The ground-state spin of Mn₆Fe₅ as an 11-site fragment of the triangular lattice

Sites 1, 4, 6, 9, 10 are Fe³⁺ (s = 5/2); sites 2, 3, 5, 7, 8, 11 are Mn³⁺ (s = 2). H = Σ J Sᵢ·Sⱼ over 12 bonds (model values, cm⁻¹):
J = 60 on 9–10
J = 20 on 1–5, 2–6, 3–6, 4–7, 6–9, 6–10, 8–9, 10–11
J = 10 on 5–8, 7–11
J = −8 on 2–3
Without diagonalizing, which total spin from 1/2 to 49/2 has the least energy E(S)? M is the total Sᶻ.

Bounds, including those in the coupled state's steps, are rounded outwards (lower ones down, upper ones up). Differences and the percentage come from the printed bounds.

Lieb–Mattis fails on the loop 6–9–10–6, with its 3 antiferromagnetic bonds. A best collinear state turns 2, 3, 4, 5, 9, 11 down and frustrates 6–10, for an energy −1337 + 2×125 = −1087 and |M| = 3/2.

S(A) sums the spins on the sites A, and a ⊗ b → c gives the sizes of two spins and of their sum. In a coupled state Sᵢ acts as gᵢS(A) (projection theorem), with g = 1 at first. Joining A to B adds the energy K times the product S(A)·S(B), where K = Σ J gᵢgⱼ over the bonds between them:
  Align S(1,8) to 9/2: g = 4/9 for s = 2 and 5/9 for s = 5/2.
  Align S(2,3) to 4: g = 1/2, inner bonds −8×4 = −32.
  Align S(9,11) to 9/2: g = 4/9 for s = 2 and 5/9 for s = 5/2.
  S(2,3) with S₆, 4 ⊗ 5/2 → 3/2: product (3.75 − 20 − 8.75)/2 = −12.5, K = 2×20×(1/2) = 20, energy −250; g scales by (20 − 12.5)/3.75 = 2 and −1.
  S(9,11) with S₁₀, 9/2 ⊗ 5/2 → 2: product (6 − 24.75 − 8.75)/2 = −13.75, K = 60×(5/9) + 20×(4/9) = 380/9, energy −5225/9; g scales by (24.75 − 13.75)/6 = 11/6 and −5/6.
  S(2,3,6) with S(9,10,11), 3/2 ⊗ 2 → 7/2: product (15.75 − 3.75 − 6)/2 = 3, K = 20×(−1)×(55/54) + 20×(−1)×(−5/6) = −100/27, energy −100/9; g scales by (3.75 + 3)/15.75 = 3/7 and 4/7.
  S(2,3,6,9,10,11) with S₅, 7/2 ⊗ 2 → 11/2: product (35.75 − 15.75 − 6)/2 = 7, K = 0, energy 0; g scales by (15.75 + 7)/35.75 = 7/11 and 4/11.
  S(1,8) with S(2,3,5,6,9,10,11), 9/2 ⊗ 11/2 → 1: product (2 − 24.75 − 35.75)/2 = −29.25, K = 20×(4/11)×(5/9) + 10×(4/11)×(4/9) + 20×(10/27)×(4/9) > 8.948, energy < −261.7; g scales by (24.75 − 29.25)/2 = −9/4 and 13/4.
  S(1,2,3,5,6,8,9,10,11) with S₄, 1 ⊗ 5/2 → 7/2: product (15.75 − 2 − 8.75)/2 = 2.5, K = 0, energy 0; g scales by (2 + 2.5)/15.75 = 2/7 and 5/7.
  S(1…6,8,9,10,11) with S₇, 7/2 ⊗ 2 → 3/2: product (3.75 − 15.75 − 6)/2 = −9, K = 20×(5/7) + 10×(52/189) = 460/27, energy −460/3.
So min E ≤ −32 − 250 − 5225/9 − 100/9 − 261.7 − 460/3 = −1288.7, with S = 3/2. A matrix-product state certifies E(3/2) ≤ −1336.5. Any sector with a lower bound above that is out.

Split H − 60M into solvable pieces, whose minima add up to a lower bound. M′ is a piece's own M:
  10 S₁·S₅ − 25M′ is least at 5/2 ⊗ 2 → 3/2: 10×(−5.5) − 25×(3/2) = −92.5; likewise S₄·S₇
  −8 S₂·S₃ is least at 2 ⊗ 2 → 4: 8×(−4) = −32
  16 S₈·S₉ − 24M′ is least at 2 ⊗ 5/2 → 1/2: 16×(−7) − 24×(1/2) = −124; likewise S₁₀·S₁₁
  32 S₉·S₁₀ − 34M′ is least at 5/2 ⊗ 5/2 → 1: 32×(−7.75) − 34×1 = −282
  10 S₅·S(1,8) − 35M′ is least at 2 ⊗ 9/2 → 5/2: 10×(−11) − 35×(5/2) = −197.5; likewise S₇·S(4,11)
  20 S₆·S(2,3) − 60M′ is least at 5/2 ⊗ 4 → 5/2: 20×(−10) − 60×(5/2) = −350
  4 S₉·S(8,10) − M′ is least at 5/2 ⊗ 9/2 → 2: 4×(−13.75) − 1×2 = −57; likewise S₁₀·S(9,11)
  10 S(6,9,10)² is least at spin 1/2: 10×0.75 = 7.5
Bonds in several pieces get their full J: 2×10 = 20 on 1–5; 16 + 4 = 20 on 8–9; 32 + 20 + 2×4 = 60 on 9–10 (and bonds equivalent by symmetry). The pieces' fields total 35 + 25 = 60 on 1, 4, 5, 7; 60 on 2, 3, 6; 35 + 24 + 1 = 60 on 8, 11; 34 + 24 + 2×1 = 60 on 9, 10. Subtract the squares' s(s+1) terms, 262.5. The sum is −2×92.5 − 32 − 2×124 − 282 − 2×197.5 − 350 − 2×57 + 7.5 − 262.5 = −1861, so at M = S, E(S) ≥ −1861 + 60S. That reaches −1336.5 at S ≈ 8.74, and excludes S ≥ 19/2.

A moment bound minimizes ⟨H⟩ requiring only ⟨O†O⟩ ≥ 0 for spin polynomials O of a given degree (at degree 3, scalars and vectors on connected sites), and that S² acts as S(S+1) in the moments used. Optimality adds two facts about a sector's lowest state: ⟨[H, Sᵢ·Sⱼ×Sₖ]⟩ = 0, and ⟨[O, [H, O]]⟩ ≥ 0 for O = Σ c Sᵢ·Sⱼ. Certified bounds on E(S) (costs are for S = 3/2), with a dash where one wasn't run:
S | multiplets | degree 1 (26 moments, <0.1 s) ≥ | degree 2 (612, 0.6 s) ≥ | + optimality (612, 1 s) ≥ | + degree 3 (1209, 2 s) ≥ | trial ≤
1/2 | 320,805 | −1589.2 | −1344.6 | −1342.9 | −1336.8 | −1335.2
3/2 | 609,740 | −1591.7 | −1346.0 | −1344.0 | −1338.3 | −1336.5
5/2 | 839,960 | −1589.6 | −1343.3 | −1341.3 | −1335.3 | −1333.2
7/2 | 993,620 | −1583.4 | −1337.0 | −1335.0 | – | –
9/2 | 1,064,001 | −1572.5 | −1325.1 | – | – | –
11/2 | 1,055,460 | −1555.8 | −1305.1 | – | – | –
13/2 | 981,420 | −1531.8 | −1274.7 | – | – | –
15/2 | 861,030 | −1499.1 | −1233.1 | – | – | –
17/2 | 715,335 | −1457.3 | −1181.9 | – | – | –
The spins not listed are already excluded.

Degree 1 removes none; degree 2 removes S = 9/2 to 17/2; optimality removes S = 7/2; degree 3 removes S = 5/2. E(3/2) is enclosed to 1.8 cm⁻¹ (0.13% of 1336.5). The bounds don't decide between S = 1/2 and 3/2. The trial energy for S = 1/2 is 1.3 cm⁻¹ above that for 3/2, and E(1/2) is enclosed to 1.6.

Uncertified mean ⟨Sᶻᵢ⟩ at M = S = 3/2 in the last relaxation (trial state in brackets): −0.10 (−0.11) on {1,4}, 1.44 (1.49) on {2,3}, 0.10 (0.09) on {5,7}, −1.44 (−1.49) on {6}, −0.14 (−0.13) on {8,11}, 0.18 (0.16) on {9,10}. Over all sites they add up to M, apart from rounding.